A moment bootstrap for the attractive Hubbard model on the dimerized chain at n = 1

Spin-½ electrons move on an infinite one-dimensional lattice with sites A and B in each cell. Each cell's bonds, with the far end's cell offset in brackets, are of two types:
  α (strong): A–B, with t = 1
  β (weak): B–A(1), with t = 0.8
Each site has two bonds.

  H = −Σ_bonds t T_ij + Σ_sites (U/2) q_i²,

with T_ij = Σ_σ (c†_iσ c_jσ + h.c.) and q_i = n_i − 1. Here U = −8. There is n = 1 electron per site, and e is the ground-state energy per site. Which families of operators raise the lower bound on e most?

Bounds on e are rounded outwards (lower ones down, upper ones up). Gaps and percentages come from the rounded bounds.

For any operators O_a, the matrix ⟨O_a† O_b⟩ is positive semidefinite. The expectation values (moments) of a ground state averaged over the symmetries of H, particle–hole included, obey this. So the least energy of all symmetric moments that do, and that have the given density, is a lower bound, which a sum of squares certifies. Sites are named by position, so B1 is site B of cell 1. The equation of motion
  [c↑(A1), H] = −0.8 c↑(B0) − 8(n↓(A1) − ½) c↑(A1) − c↑(B1)
suggests which O to try.

Positive density matrices on single bonds, kept throughout, give e ≥ −4.69073. At that optimum the amplitudes g = ⟨c†_i↑ c_j↑⟩ around a site have Σg² = 2 × 0.3345² ≈ 0.224, within Pauli's limit ⟨n↑⟩(1 − ⟨n↑⟩) = 0.500 × 0.500 ≈ 0.250. Operators are taken from windows: those of radius 0 to 8, counted in bonds, around the site A0 hold 1, 3, 5, 7, …, 15 and 17 sites. Taking as O every c_i and c†_i in the largest window gives −4.68874. That optimum has Σg² = 2 × 0.320² ≈ 0.205. The site is empty, spin up, spin down or doubly occupied with probabilities 0.4421, 0.0579, 0.0579 and 0.4421, for which Cauchy–Schwarz allows 0.0579(√0.4421 + √0.4421)² ≈ 0.102, so no state has these moments. Adding b_iσ = (2n_i,−σ − 1)c_iσ gives −4.36269. With windows of radius 0, 1, 2, 3, 5 and 8 this bound is −4.69073, −4.37487, −4.36358, −4.36277, −4.36270 and −4.36269.

Upper bounds come from trial states. Uncorrelated sites, filled at random so as to minimize just the on-site terms, have energy −4. A Hartree–Fock state (densities that differ by up to 1.90 on equivalent sites) gives e ≤ −4.20250. Matrix-product states of bond dimension 16 and 40 give e ≤ −4.28630 and −4.28634. A gap is the distance from a lower bound to −4.28634, relative to the energy −4 + 4.28634 = 0.28634 gained over the uncorrelated sites.

Each round now tries every remaining family and keeps the best. One-site operators fill the window of radius 7, and the others that of radius 6, which has 12 bonds. Here a pair i, j is a bond; a triple i, j, k is any three connected sites; l is two bonds from i; S is the spin. Adjoints and all spin components are included. The 4-site ρ is the density matrix of the sites A0 B0 A1 B1. A ground state also has ⟨[H, O]⟩ = 0, which is tried for number-conserving O of low degree whose equation needs no new moments. Each entry is the rise of the rounded lower bound, in percent of the distance 0.07635 from −4.36269 to the upper bound, and 0 stands for anything under 0.05.
family | new moments at first | round 1 | round 2 | round 3 | round 4 | round 5
{n_i, n_i², S_i, c†_i c_j} | 144 | 4.1 | 3.0 | 1.3 | 0.9 | 0
{c_i c_i, c_i c_j} | 51 | 0 | 1.7 | 1.3 | 1.0 | 0
q_i c_j | 84 | 19.7 | 3.1 | 1.7 | 3.9 | kept
S_i c_j | 114 | 49.8 | 5.2 | kept | kept | kept
c†_i c_j c_j | 83 | 15.6 | 4.2 | 2.0 | 3.2 | 3.0
S_i b_j | 114 | 39.3 | 1.6 | 2.5 | 1.6 | 0.8
c†_i c_j c_k | 390 | 7.6 | 2.6 | 4.4 | kept | kept
c_i c_j c_k | 44 | 0 | 0 | 0 | 0.3 | 0
q_i c_l | 81 | 7.1 | 0.2 | 0.1 | 0.6 | 1.6
S_i c_l | 111 | 2.5 | 0.6 | 2.3 | 0.7 | 0.2
S_i S_l | 46 | 0 | 0 | 0 | 0 | 0
4-site ρ | 264 | 72.6 | kept | kept | kept | kept
⟨[H, O]⟩ = 0 | 0 | 0 | 4.0 | 1.7 | 0.2 | 0.1
Once 4-site ρ is in, the gain from ⟨[H, O]⟩ = 0 grows from 0% to 4.0%. Once c†_i c_j c_k is in, the gain from q_i c_j grows from 1.7% to 3.9%. Most of what S_i c_j offered in round 1 is also supplied by 4-site ρ. Most of what S_i b_j offered in round 1 is also supplied by 4-site ρ.

In the ladder each row adds to those above it. The last columns are some uncertified means at one optimum. Sums and limits use their unrounded values.
added | moments | largest matrix | seconds for this solve alone | lower bound | gap | q_i² | T_ij on α | T_ij on β | S_i·S_j on α | S_i·S_j on β | Σg² | its Cauchy–Schwarz limit
bonds only | 13 | 4 | <0.1 | −4.69073 | 141% | 0.872 | 1.338 | 1.338 | −0.096 | −0.096 | 0.224 | 0.112
c_i | 27 | 17 | <0.1 | −4.68874 | 141% | 0.884 | 1.280 | 1.280 | −0.087 | −0.087 | 0.205 | 0.102
b_i | 57 | 34 | <0.1 | −4.36269 | 27% | 0.928 | 0.806 | 0.622 | −0.046 | −0.037 | 0.065 | 0.067
4-site ρ | 321 | 36 | 0.3 | −4.30727 | 7.3% | 0.929 | 0.811 | 0.464 | −0.036 | −0.016 | 0.055 | 0.066
S_i c_j | 423 | 58 | 0.4 | −4.30331 | 5.9% | 0.931 | 0.803 | 0.446 | −0.035 | −0.015 | 0.053 | 0.064
c†_i c_j c_k | 955 | 124 | 2 | −4.29997 | 4.8% | 0.932 | 0.788 | 0.444 | −0.034 | −0.015 | 0.051 | 0.063
q_i c_j | 1176 | 148 | 3 | −4.29698 | 3.7% | 0.933 | 0.789 | 0.421 | −0.034 | −0.014 | 0.050 | 0.062
c†_i c_j c_j | 1435 | 172 | 4 | −4.29468 | 2.9% | 0.934 | 0.789 | 0.405 | −0.034 | −0.013 | 0.049 | 0.061
A spin with two neighbours has Σ_j S_i·S_j ≥ −1. In the row 'b_i', a site holds a spin with probability 0.072, which allows −0.072, yet the sum is −0.082. The later rows respect this to 0.01.

From the bound −4.29468 after round 5, leaving out c_i costs 0.00328; c†_i c_j c_k costs 0.00296; q_i c_j costs 0.00285; b_i costs 0.00255; c†_i c_j c_j costs 0.00230; S_i c_j costs 0.00189; 4-site ρ costs 0.00088.

The gap 0.00834 of the best bound splits among the terms of H by the difference of their uncertified means:
term | coefficient per site | mean in the bound | in the best trial state | part of the gap
q_i² | −4 | 0.9345 | 0.9354 | −0.0036
T_ij on α bonds | −0.5 | 0.7893 | 0.8426 | −0.0267
T_ij on β bonds | −0.4 | 0.4055 | 0.3090 | 0.0386

Result: −4.29468 ≤ e ≤ −4.28634, a gap of 2.9%. The best mean-field energy found, −4.20250, is too high by 0.08384 to 0.09218.